Gap of a frustration-free condensate with 4 modes

N bosons with annihilators a, b, c, d have the Hamiltonian H/N, where H = B₁†B₁ + B₂†B₂ + B₃†B₃ + B₄†B₄ + B₅†B₅ + B₆†B₆ + B₇†B₇ and
B₁ = a² − ad
B₂ = ab − ac
B₃ = ad − d²
B₄ = b² − bc
B₅ = bc − d²
B₆ = bd − cd
B₇ = c² − cd
Bound the least nonzero level Δ as N → ∞.

All bounds are rounded outwards (lower ones down, upper ones up). The percentage width comes from the printed bounds.

H is a sum of positive terms hᵢⱼ, one for each pair of particles. On monomials in the creation operators it acts by differentiation, and is an integer matrix. Two particles: H = [[2,−1,0,0,0], [−2,2,0,0,−2], [0,0,2,−1,0], [0,0,−2,2,−2], [0,−1,0,−1,4]] on a²,ad,b²,bc,d²; H = [[1,−1], [−1,1]] on ab,ac; H = [[1,0,−1], [0,2,−1], [−1,−2,2]] on bd,c²,cd. So a pair term has norm at most 5.415.

Upper bounds. A condensate φ on which every B vanishes has zero energy. Move one boson to an eigenvector of the weighted sum of ∇B∇Bᵀ/|φ|². That state is an eigenstate of H/N up to an error of order 1/√N, so each nonzero eigenvalue x is at least Δ. For example, by amplitudes a:b:c:d,
1:1:1:1 has [[2,0,0,−2], [0,4,−2,−2], [0,−2,5,−3], [−2,−2,−3,7]]/4, x(8x³ − 36x² + 47x − 16) = 0, so Δ ≤ 0.5308.

Lower bounds. H² sums products of pair terms that coincide (≥ 0), share one particle (T) or are disjoint (R ≥ 0). If T + tR ≥ κH for n particles and some fixed t, averaging over the n-subsets of N particles gives T + tR(n − 3)/(N − 3) ≥ κH(N − 2)/(n − 2). For large N the left side is at most H², so Δ ≥ κ/(n − 2).

Lower bounds on Δ as n grows. Knabe's version uses only the n-particle gap ε and the pair term's norm, and the other columns are κ/(n − 2):
n | largest matrix | gap ε of H ≥ | Knabe (ε − 5.415)/(n − 2) | t = 0 | t = 1 | t = 100 | seconds
3 | 20 | 0.4242 | none | fails (≈ −1.8) | fails (≈ −1.8) | fails (≈ −1.8) | 0.02
4 | 35 | 1.1 | none | fails (≈ −0.92) | fails (≈ −0.54) | 0.472 | 0.03
5 | 56 | 1.746 | none | fails (≈ −0.52) | fails (≈ −0.060) | 0.5230 | 0.03
7 | 120 | 2.835 | none | fails (≈ −0.17) | 0.355 | 0.5270 | 0.07
10 | 286 | 4.448 | none | 0.0397 | 0.426 | 0.5286 | 0.4

So 0.5286 ≤ Δ ≤ 0.5308, a width of 0.41% of the upper bound. A worst state (uncertified) at n = 10, t = 100 has mean composition 29:24:24:23%, against 25:25:25:25% for the best condensate above.